Bosons at fillings 1, 3/2 and 6 of the n = 1 Landau level, between two metal gates

Spinless bosons on the infinite plane are confined to the n = 1 Landau level, with ν particles per flux quantum. Lengths are in magnetic lengths. Metal planes lie at distance 2 on both sides. The pair potential is v(r) = Σⱼ (−1)ʲ/√(r² + 16j²), summed over all integers j, with transform v̂(k) = 2π tanh(2k)/k. The level's form factor is F = 1 − (1/2)x, with x = k². We bound ε, the least interaction energy per particle less the uniform mean field, in this projected model.

Bounds are rounded outwards: lower ones and their terms down, and upper ones (the trial states' energies) up. Gaps and percentages come from the printed numbers.

The guiding centres Rⱼ have a structure factor s = ⟨|Σⱼ exp(ik·Rⱼ)|²⟩/N ≥ 0, averaged over angles and without the mean density's peak. Write x = k² and [f] = ∫s f exp(−x/2) dx. A particle has on average aₘ = 2ν − 2(−1)ᵐ + [Lₘ] ≥ 0 partners of relative angular momentum m, with Laguerre's Lₘ(x). The statistics make aₘ = 0 for odd m. With U = (1 − (1/2)x)² v̂/(4π), ε = ε₀ + [U]/2, where ε₀ = −½∫U exp(−x/2) dx = −0.3262, rounded down. Since s ≥ 0, any W ≤ U has [W] ≤ [U]. A certificate is a W whose moment the constraints bound from below. Interval arithmetic proves each inequality for all x > 0.

ν = 1.
W = −0.05L₁ + 0.069L₂ + 0.004L₃ = 0.023 − 0.1x + 0.081x²/2 − 0.004x³/6 ≤ U

x | 0.5 | 1 | 2 | 2.8 | 4 | 7 | 10 | 17.3
U | 0.3534 | 0.1205 | 0 | 0.0477 | 0.2498 | 1.181 | 2.530 | 7.035
W | −0.0170 | −0.0372 | −0.0203 | 0.0459 | 0.2283 | 1.079 | 2.406 | 6.962

So [W] = 0.23 − 0.046ν + 0.069a₂, and ε ≥ −0.3262 + 0.0920 = −0.2342.

ν = 3/2.
W = −0.049L₁ + 0.065L₂ + 0.003L₃ = 0.019 − 0.09x + 0.074x²/2 − 0.003x³/6 ≤ U

x | 0.5 | 1 | 2 | 2.7 | 4 | 7 | 10 | 15
U | 0.3534 | 0.1205 | 0 | 0.0372 | 0.2498 | 1.181 | 2.530 | 5.454
W | −0.0168 | −0.0345 | −0.0170 | 0.0359 | 0.2190 | 1.031 | 2.319 | 5.307

So [W] = 0.222 − 0.038ν + 0.065a₂, and ε ≥ −0.3262 + 0.0825 = −0.2437.

ν = 6.
W = −0.0202L₁ + 0.026L₂ − 0.0128L₃ + 0.0017L₅ = −0.0053 − 0.0019x + 0.0046x²/2 − 0.0042x³/6 + 0.0085x⁴/24 − 0.0017x⁵/120 ≤ U

x | 0.5 | 1 | 2.1 | 4 | 7 | 10 | 16.3
U | 0.3534 | 0.1205 | 0.0009 | 0.2498 | 1.181 | 2.530 | 6.331
W | −0.0057 | −0.0053 | 0.0007 | 0.0553 | 0.4663 | 1.631 | 6.244

So [W] = 0.1146 + 0.0106ν + 0.026a₂, and ε ≥ −0.3262 + 0.0891 = −0.2371.

From above, a condensate with one vortex in each cell of area 2π has ε = νΣU(G²) exp(−G²/2), over nonzero reciprocal vectors. The triangular lattice's first shells, of six each, have G² = 4π/√3 times 1, 3 and 4, where U = 1.282, 10.47 and 16.94. The table sums all shells, unrounded, and its rectangular lattice is the best of 93 shapes tried. Laughlin's 1/p state has aₘ = 0 for m < p, so its energy is at most the largest that the constraints then allow.

State | ν = 1 | ν = 3/2 | ν = 6
triangular vortex lattice | 0.206 | 0.309 | 1.234
square vortex lattice | 0.188 | 0.282 | 1.127
rectangular vortex lattice, sides 1 : √7 | 0.053 | 0.080 | 0.317
domains of Laughlin's 1/2 and a vortex lattice | 0.210 (lattice at ν = 5/4) | 0.265 (lattice at ν = 7/4) | –

Optimized lower bounds follow, first from the pair constraints up to a given m, and last with one group of them left out.

Constraints | ν = 1 | ν = 3/2 | ν = 6 | Time
s ≥ 0 alone | −0.327 | −0.327 | −0.327 | –
m ≤ 1 | −0.327 | −0.327 | −0.327 | 0.03 s
m ≤ 3 | −0.232 | −0.242 | −0.285 | 0.1 s
m ≤ 5 | −0.232 | −0.239 | −0.236 | 0.05 s
m ≤ 7 | −0.232 | −0.239 | −0.236 | 0.05 s
m ≤ 11 | −0.231 | −0.237 | −0.227 | 0.07 s
m ≤ 15 | −0.230 | −0.236 | −0.227 | 0.1 s
m ≤ 19 | −0.230 | −0.236 | −0.227 | 0.1 s
m ≤ 19 without the statistics' zeros | −0.327 | −0.327 | −0.327 | –
m ≤ 19 without aₘ ≥ 0 | −0.307 | −0.302 | −0.259 | –

With gaps relative to |ε₀|:
At ν = 1, −0.230 ≤ ε ≤ 0.053 (87%).
At ν = 3/2, −0.236 ≤ ε ≤ 0.080 (97%).
At ν = 6, −0.227 ≤ ε ≤ 0.317 (167%).

The first amplitudes at the relaxations' optima are uncertified, and 0 means under 0.0005.

m | 0 | 2 | 4 | 6
pseudopotential Vₘ | 0.333 | 0.213 | 0.0563 | 0.0256
ν = 1: aₘ with pair constraints | 2.29 | 0 | 9.99 | 4.76
in the best trial state | 3.26 | 2.02 | 5.52 | 7.21
ν = 3/2: aₘ with pair constraints | 4.29 | 0 | 12.75 | 8.80
in the best trial state | 4.88 | 3.02 | 8.27 | 10.82
ν = 6: aₘ with pair constraints | 23.09 | 0 | 34.87 | 41.23
in the best trial state | 19.54 | 12.10 | 33.09 | 43.27